The π population of C3 in aniline from energy bounds alone

Aniline, C₆H₇N, is the planar ring C(NH₂)–CH–CH–CH–CH–CH, numbered 1 to 6 in that order, with N7 on C1. The ring atoms lie on a circle in the yz plane, with z pointing from its centre to C1 and numbers increasing from +z towards +y, and outside bonds are radial (120° angles within substituents). Its bonds, and their symmetric copies, are C1–C2 = 1.41, C2–C3 = 1.39, C3–C4 = 1.40, C1–N7 = 1.38, N–H = 1.01 and C–H = 1.09 Å. Ĥ is the Coulomb Hamiltonian of 8 π electrons (42 more are frozen) in 7 orbitals: π₁² π₂² π₃² π₄² of Hartree–Fock (RHF) in cc-pVDZ, and the 3 virtual π combinations closest to the STO-3G space. Its rounded integrals define a finite-basis problem, not the continuum one. Energies are in mEh, with totals counted from E(RHF) = −285.754 Eh. The Fock levels are π₁ −527 (30% on N7), π₂ −437 (40% on N7), π₃ −332 (27% each on C2 and C6), π₄ −277 (29% on C4), π₅ 250 (27% each on C3 and C5), π₆ 265 (36% on C1) and π₇ 479 (19% on C1). Percentages are uncertified weights of orbitals on atoms and, below, of vectors in excitations i → a of the RHF determinant (only the largest are listed).

ψ is the lowest of 260 ¹A₁ states (in C₂v), and A is the π population of C3, the number of electrons in its atomic orbital, averaged over its C₂v images. Operators are projected on these states. Atomic orbitals are the valence STO-3G functions, projected on the active orbitals and Löwdin-orthogonalized. Enclose ⟨A⟩ in ψ from the concavity of the lowest energy of Ĥ + λA, using a sharp floor under the second level and these trial states, found anew at each λ in fixed orbitals: Ritz vectors in the Hartree–Fock determinant's Krylov spaces. Bounds are rounded outwards. Widths are taken from the printed bounds; other table entries, intermediate steps and diagnostics use unrounded values.

As exceptions, the worked example's bounds on ⟨A⟩, its δ, each λ* and ratios quoted in the text come from the printed numbers. The Ritz bound U is rounded up, and Temple's L down.

Shell by shell, RHF gives 2×0.0623 (π₁) + 2×0.1482 (π₂) + 2×0.2340 (π₃) + 2×0.0327 (π₄) ≈ 0.954. A's spectrum lies between A₋ = 0 and A₊ = 2. With ψ as a trial state, the lowest ¹A₁ level of Ĥ + λ(A − 0.95) obeys E₀(λ) ≤ E₀(0) + λ(⟨A⟩ − 0.95). So ⟨A⟩ is enclosed by a Ritz bound U ≥ E₀(0) and Temple's L = E − σ²/(β − E) ≤ E₀(±λ), where E and σ are a trial state's mean energy and spread. β is the second level (at λ = 0, 73% π₄ → π₆) rounded down, and is proved by an untimed Cholesky factorization after lifting the lowest state. λ is in mEh.

Krylov 4 (4 functions) has U = −63.07. At λ = 50, L = −62.868 − 21.913²/(283 + 62.868) ≈ −64.26, so ⟨A⟩ ≥ 0.95 + (−64.26 + 63.07)/50 ≈ 0.92. At λ = −50, L = −65.251 − 23.957²/(277 + 65.251) ≈ −66.93, so ⟨A⟩ ≤ 0.95 + (−63.07 + 66.93)/50 ≈ 1.03.
λ | E | σ | β | L | ⟨A⟩
−200 | −83.44 | 29.3 | 250 | −86.01 | ≤ 1.07
−100 | −69.38 | 25.4 | 270 | −71.27 | ≤ 1.04
−50 | −65.25 | 24.0 | 277 | −66.93 | ≤ 1.03
−20 | −63.71 | 23.2 | 280 | −65.29 | ≤ 1.07
−10 | −63.36 | 23.0 | 280 | −64.90 | ≤ 1.14
0 | −63.08 | 22.8 | 281 | −64.59 | –
10 | −62.88 | 22.6 | 282 | −64.37 | ≥ 0.82
20 | −62.76 | 22.4 | 282 | −64.22 | ≥ 0.89
50 | −62.87 | 21.9 | 283 | −64.26 | ≥ 0.92
100 | −64.63 | 21.4 | 282 | −65.96 | ≥ 0.92
200 | −74.06 | 22.8 | 272 | −75.57 | ≥ 0.88

Summed over excited states, the uncertified curvature −E₀″(0) is χ = 2×0.132²/345 (73% π₄ → π₆) + 2×0.291²/413 (79% π₃ → π₅) + 2×0.185²/614 (45% π₂ → π₇) + 2×0.133²/692 (54% π₁ → π₇) + … ≈ 0.000790. If the uncertainty δ = U − L(0) = 1.52 and χ stayed constant, ±λ would give a width of 2δ/λ + χλ, which is least, 0.098, at λ* = √(3.04/0.000790) ≈ 62. Of the actual 0.11, rounding aside, about 43% comes from the errors of L, 39% from curvature and the rest from the error of U. Upper bounds E cannot replace L: doing so at λ = ±2 would claim [0.97307, 0.97464], and miss the true 0.97505.

For each trial space, trying round λ in a range set by λ*, the excitation gap and A's spread, and with the width in units of 0.0206, the distance from RHF's 0.9545 to the uncertified true 0.9751:
trial | dimension | ms each | δ | λ* | best λ tried | lower | upper | width
RHF | 1 | <0.1 | 180 | 680 | ±200 | A₋ | A₊ | 97
Krylov 2 | 2 | 0.2 | 25 | 250 | ±200 | 0.74 | 1.24 | 24
Krylov 4 | 4 | 0.3 | 1.5 | 62 | ±50 | 0.92 | 1.03 | 5.3
Krylov 6 | 6 | 0.4 | 0.094 | 15 | ±20 | 0.962 | 0.988 | 1.3
Krylov 8 | 8 | 0.5 | 0.020 | 7.1 | ±10 | 0.969 | 0.982 | 0.63
Krylov 12 | 12 | 1 | 6.3×10⁻⁵ | 0.40 | ±0.5 | 0.97472 | 0.97538 | 0.032

From Krylov 4 to Krylov 12, δ shrinks 24000-fold and the width 170-fold. The RHF value, 0.95446002, is first excluded by Krylov 6, and Krylov 12 proves that correlation in this space raises ⟨A⟩ by 0.02025 to 0.02092. Of the uncertified shift, 0.0206, changes of occupation (chiefly π₃ −0.071, π₄ −0.062, π₅ +0.075, π₆ +0.070 and π₇ +0.030) supply 0.0082. The other 0.0124 is off-diagonal, A_pq times the density matrix, with its largest terms from π₃–π₅ (2×0.249×0.0217 ≈ 0.011), π₄–π₆ (2×0.0558×0.0272 ≈ 0.0030) and π₂–π₄ (2×0.0696×(−0.0194) ≈ −0.0027).